Interstitial ordering on the hexagonal lattice of chains, with V₁, V₂, V₃ and V₅

The infinite hexagonal lattice of chains consists of the integer points (x, y, z), with metric R² = 3x² + 3xy + 3y² + 2z². Each site has an occupation n = 0 or 1, and H = Σ V nᵢnⱼ, counting each pair once, with couplings labelled by symmetry class. The particles model guest atoms in the octahedral holes of an hcp metal, ignoring any lower symmetry of the host.

class | R² | example | pairs per site
1 | 2 | (0,0,0) to (0,0,1) | 1
2 | 3 | (0,0,0) to (1,0,0) | 3
3 | 5 | (0,0,0) to (1,0,1) | 6
5 | 9 | (0,0,0) to (1,1,0) | 3

Bound the least energy per site E₀ at each filling θ from 0 to 1/2, for (V₁, V₂, V₃, V₅) = (12, 6, 2, −1), (10, 9, 5, −4), (8, 5, −2, 4), (6, −1, 1, 5), (20, −19, 5, 18) and (12, 5, 7, −2).

With spatial averages θ = ⟨n⟩ and P = ⟨nᵢnⱼ⟩, the energy per site is E = V₁P₁ + 3V₂P₂ + 6V₃P₃ + 3V₅P₅. An inequality that holds in every state of a small cluster can be averaged over all the cluster's symmetry images. That makes it a linear constraint on these moments in any configuration, periodic or not. Below, a, b, c, … are the values on a cluster's sites, in order, and brackets give the classes of their pairs. Coexisting domains of two structures attain the chord between their points (θ, E). Kanamori's method proves a chord to be E₀ by writing E minus the chord as a sum of nonnegative terms.

For (12, 6, 2, −1), E = 12P₁ + 18P₂ + 12P₃ − 3P₅. A search of periodic cells suggests these structures, with moments (θ, P₁, P₂, P₃, P₅):
I: the empty lattice; (0, 0, 0, 0, 0); E = 0
II: particles only where 2x − 2y + 3z ≡ 0 mod 6 (6-site cell); (1/6, 0, 0, 0, 1/6); E = −1/2
III: particles only where x − y − z ≡ 0 mod 3 (3-site cell); (1/3, 0, 0, 1/6, 1/3); E = 1
IV: particles only where 2x − 2y + 3z ≡ 0, 1, 2 mod 6 (6-site cell); (1/2, 0, 1/6, 1/3, 1/2); E = 11/2

On the pair a (0,0,0), b (1,1,0) [in class 5], L₁ = ⟨b(1−a)⟩ = θ − P₅ ≥ 0.
Chord I–II is exact, as E + 3θ = 3L₁ + 12P₁ + 18P₂ + 12P₃ ≥ 0.
On the 6-site cluster a (0,0,0), b (1,0,0), c (0,1,0), d (0,0,1), e (1,0,1), f (0,1,1) [ad, be, cf in class 1; ab, ac, bc, de, df, ef in 2; ae, af, bd, bf, cd, ce in 3], the integer N = a+b+c+d+e+f has ⟨N⟩ = 6θ and ⟨N²⟩ = 6θ + 6P₁ + 12P₂ + 12P₃, so (N−1)(N−2) ≥ 0 gives L₂ = 1 − 6θ + 3P₁ + 6P₂ + 6P₃ ≥ 0.
Chord II–III is exact, as E − (9θ − 2) = 3L₁ + 2L₂ + 6P₁ + 6P₂ ≥ 0.
On (0,0,0), (1,0,0), (0,1,0) [all pairs in class 2], (a+b+c−1)(a+b+c−2) ≥ 0 gives L₃ = 1 − 3θ + 3P₂ ≥ 0.
On the rectangle a (0,0,0), b (1,0,0), c (0,0,1), d (1,0,1) [ac, bd in 1; ab, cd in 2; ad, bc in 3], N = a+b+c+d has ⟨N⟩ = 4θ and ⟨N²⟩ = 4θ + 4P₁ + 4P₂ + 4P₃, so (N−1)(N−2) ≥ 0 gives L₄ = 1 − 4θ + 2P₁ + 2P₂ + 2P₃ ≥ 0.
Chord III–IV is exact, as E − (27θ − 8) = 3L₁ + 2L₃ + 6L₄ ≥ 0.

So at chemical potential μ the ground state has θ = 1/6 for −3 < μ < 9 and θ = 1/3 for 9 < μ < 27. A linear program at fixed θ also bounds E₀, starting from the range that the one-site moment leaves each term alone (Fréchet's inequalities). The table gives its bound at the θ of II, III and IV as larger clusters are admitted, and the worst gap there, relative to the 17/4 by which IV beats a random arrangement with the same θ, which has E = 39/4.

θ | 1/6 | 1/3 | 1/2 | gap
each term alone (Fréchet) | −1/2 | −1 | −3/2 | 165%
plus L on ≤ 3 sites | −1/2 | −1 | 3/2 | 94%
plus L on ≤ 4 sites | −1/2 | 1 | 11/2 | 0
plus L on ≤ 6 sites | −1/2 | 1 | 11/2 | 0

For (10, 9, 5, −4), E = 10P₁ + 27P₂ + 30P₃ − 12P₅. The candidates are:
I: θ = 0, E = 0
II: θ = 1/6, E = −2
V: particles only where x − y ≡ 0 mod 3 (3-site cell); (1/3, 1/3, 0, 0, 1/3); E = −2/3
VI: particles only where 2x − 2y + 3z ≡ 0, 1, 3 mod 6 (6-site cell); (1/2, 1/3, 1/6, 1/6, 1/2); E = 41/6

Chord I–II is exact, as E + 12θ = 12L₁ + 10P₁ + 27P₂ + 30P₃ ≥ 0.
Chord II–V is exact, as E − (8θ − 10/3) = 12L₁ + (10/3)L₂ + 7P₂ + 10P₃ ≥ 0.
On (0,0,0), (0,1,0), (1,0,1) [ab in 2; ac, bc in 3], (a+b+c−1)(a+b+c−2) ≥ 0 gives L₅ = 1 − 3θ + P₂ + 2P₃ ≥ 0.
On the sites of L₂, N = a+b+c+d+e+f has ⟨N⟩ = 6θ and ⟨N²⟩ = 6θ + 6P₁ + 12P₂ + 12P₃, so (N−2)(N−3) ≥ 0 gives L₆ = 1 − 4θ + P₁ + 2P₂ + 2P₃ ≥ 0.
Chord V–VI is exact, as E − (45θ − 47/3) = 12L₁ + (2/3)L₃ + 5L₅ + 10L₆ ≥ 0.
So θ = 1/6 for −12 < μ < 8 and θ = 1/3 for 8 < μ < 45. At θ = 1/2 the linear program's bound, with Fréchet's inequalities always kept, drops from 41/6 to 13/2 without L₃, 23/4 without L₅ and 31/6 without L₆. No other single L matters there.

For (8, 5, −2, 4), E = 8P₁ + 15P₂ − 12P₃ + 12P₅. The candidates are:
I: θ = 0, E = 0
VII: particles only at (0,0,0), (1,0,1), (1,1,2), with periods (2,0,0), (0,2,0), (0,0,3) (12-site cell); (1/4, 0, 0, 1/12, 0); E = −1
VIII: particles only where y + z ≡ 0 mod 2 (2-site cell); (1/2, 0, 1/6, 1/3, 1/6); E = 1/2

On the tetrahedron a (1,−1,0), b (−1,0,0), c (0,1,0), d (0,0,1) [ad, bd, cd in 3; ab, ac, bc in 5], N = a+b+c−d has ⟨N⟩ = 2θ and ⟨N²⟩ = 4θ − 6P₃ + 6P₅, so N(N−1) ≥ 0 gives L₇ = θ − 3P₃ + 3P₅ ≥ 0.
Chord I–VII is exact, as E + 4θ = 4L₇ + 8P₁ + 15P₂ ≥ 0.
On the tetrahedron a (0,0,0), b (0,1,0), c (1,1,0), d (1,0,1) [ab, bc in 2; ad, bd, cd in 3; ac in 5], N = a+b+c−d has ⟨N⟩ = 2θ and ⟨N²⟩ = 4θ + 4P₂ − 6P₃ + 2P₅, so N(N−1) ≥ 0 gives L₈ = θ + 2P₂ − 3P₃ + P₅ ≥ 0.
On the centred triangle a (1,−1,0), b (−1,0,0), c (0,0,0), d (0,1,0) [ac, bc, cd in 2; ab, ad, bd in 5], N = a+b+c+d has ⟨N⟩ = 4θ and ⟨N²⟩ = 4θ + 6P₂ + 6P₅, so (N−1)(N−2) ≥ 0 gives L₉ = 1 − 4θ + 3P₂ + 3P₅ ≥ 0.
Chord VII–VIII is exact, as E − (6θ − 5/2) = (1/4)L₇ + (15/4)L₈ + (5/2)L₉ + 8P₁ ≥ 0.
So θ = 1/4 for −4 < μ < 6. At θ = 1/2 the linear program's bound drops from 1/2 to 1/3 without L₇. No other single L matters there.

For (6, −1, 1, 5), E = 6P₁ − 3P₂ + 6P₃ + 15P₅. The candidates are:
I: θ = 0, E = 0
IX: particles only where y + 2z ≡ 0 mod 4 (4-site cell); (1/4, 0, 1/12, 0, 0); E = −1/4
X: particles only where y − z ≡ 0 mod 3 (3-site cell); (1/3, 0, 1/9, 1/9, 0); E = 1/3
XI: particles only where y + 2z ≡ 0, 1 mod 4 (4-site cell); (1/2, 0, 1/3, 1/6, 1/6); E = 5/2

On the sites of L₉, N = a+b−c+d has ⟨N⟩ = 2θ and ⟨N²⟩ = 4θ − 6P₂ + 6P₅, so N(N−1) ≥ 0 gives L₁₀ = θ − 3P₂ + 3P₅ ≥ 0.
Chord I–IX is exact, as E + θ = L₁₀ + 6P₁ + 6P₃ + 12P₅ ≥ 0.
On the sites of L₇, N = a+b+c+d has ⟨N⟩ = 4θ and ⟨N²⟩ = 4θ + 6P₃ + 6P₅, so (N−1)(N−2) ≥ 0 gives L₁₁ = 1 − 4θ + 3P₃ + 3P₅ ≥ 0.
Chord IX–X is exact, as E − (7θ − 2) = L₁₀ + 2L₁₁ + 6P₁ + 6P₅ ≥ 0.
On (2,0,0), (0,1,0), (1,2,0) [all pairs in class 5], (a+b+c−1)(a+b+c−2) ≥ 0 gives L₁₂ = 1 − 3θ + 3P₅ ≥ 0.
Chord X–XI is exact, as E − (13θ − 4) = L₁₀ + 2L₁₁ + 2L₁₂ + 6P₁ ≥ 0.
So θ = 1/4 for −1 < μ < 7 and θ = 1/3 for 7 < μ < 13. At θ = 1/2 the linear program's bound drops from 5/2 to 2 without L₁₀ and 2 without L₁₂. No other single L matters there.

For (20, −19, 5, 18), E = 20P₁ − 57P₂ + 30P₃ + 54P₅. The candidates are:
I: θ = 0, E = 0
XII: particles only where y + 3z ≡ 0, 1 mod 6 (6-site cell); (1/3, 0, 2/9, 0, 1/9); E = −20/3
XI: θ = 1/2, E = −5

On (0,0,0), (1,0,0), (1,1,0) [ab, bc in 2; ac in 5], (a−b+c)(a−b+c−1) ≥ 0 gives L₁₃ = θ − 2P₂ + P₅ ≥ 0.
Chord I–XII is exact, as E + 20θ = 17L₁₀ + 3L₁₃ + 20P₁ + 30P₃ ≥ 0.
On a (1,−1,0), b (−1,0,0), c (0,0,0), d (0,1,0), e (0,0,1) [ce in 1; ac, bc, cd in 2; ae, be, de in 3; ab, ad, bd in 5], N = a+b−c+d+e has ⟨N⟩ = 3θ and ⟨N²⟩ = 5θ − 2P₁ − 6P₂ + 6P₃ + 6P₅, so (N−1)(N−2) ≥ 0 gives L₁₄ = 1 − 2θ − P₁ − 3P₂ + 3P₃ + 3P₅ ≥ 0.
Chord XII–XI is exact, as E − (10θ − 10) = 7L₁₁ + 24L₁₃ + 3L₁₄ + 23P₁ ≥ 0.
So θ = 1/3 for −20 < μ < 10. At θ = 1/2 the linear program's bound drops from −5 to −11/2 without L₁₃. No other single L matters there.

For (12, 5, 7, −2), E = 12P₁ + 15P₂ + 42P₃ − 6P₅. The candidates are:
I: θ = 0, E = 0
II: θ = 1/6, E = −1
XIII: particles only where 2x − 2y + 3z ≡ 0, 2 mod 6 (6-site cell); (1/3, 0, 1/6, 0, 1/3); E = 1/2
XIV: particles only where z ≡ 0 mod 2 (2-site cell); (1/2, 0, 1/2, 0, 1/2); E = 9/2

Chord I–II is exact, as E + 6θ = 6L₁ + 12P₁ + 15P₂ + 42P₃ ≥ 0.
Chord II–XIII is exact, as E − (9θ − 5/2) = 6L₁ + (5/2)L₂ + (9/2)P₁ + 27P₃ ≥ 0.
Chord XIII–XIV is exact, as E − (24θ − 15/2) = 6L₁ + (15/2)L₆ + (9/2)P₁ + 27P₃ ≥ 0.
So θ = 1/6 for −6 < μ < 9 and θ = 1/3 for 9 < μ < 24.

The searches whose results were kept took 0.06 s, with candidate clusters and inequalities already listed.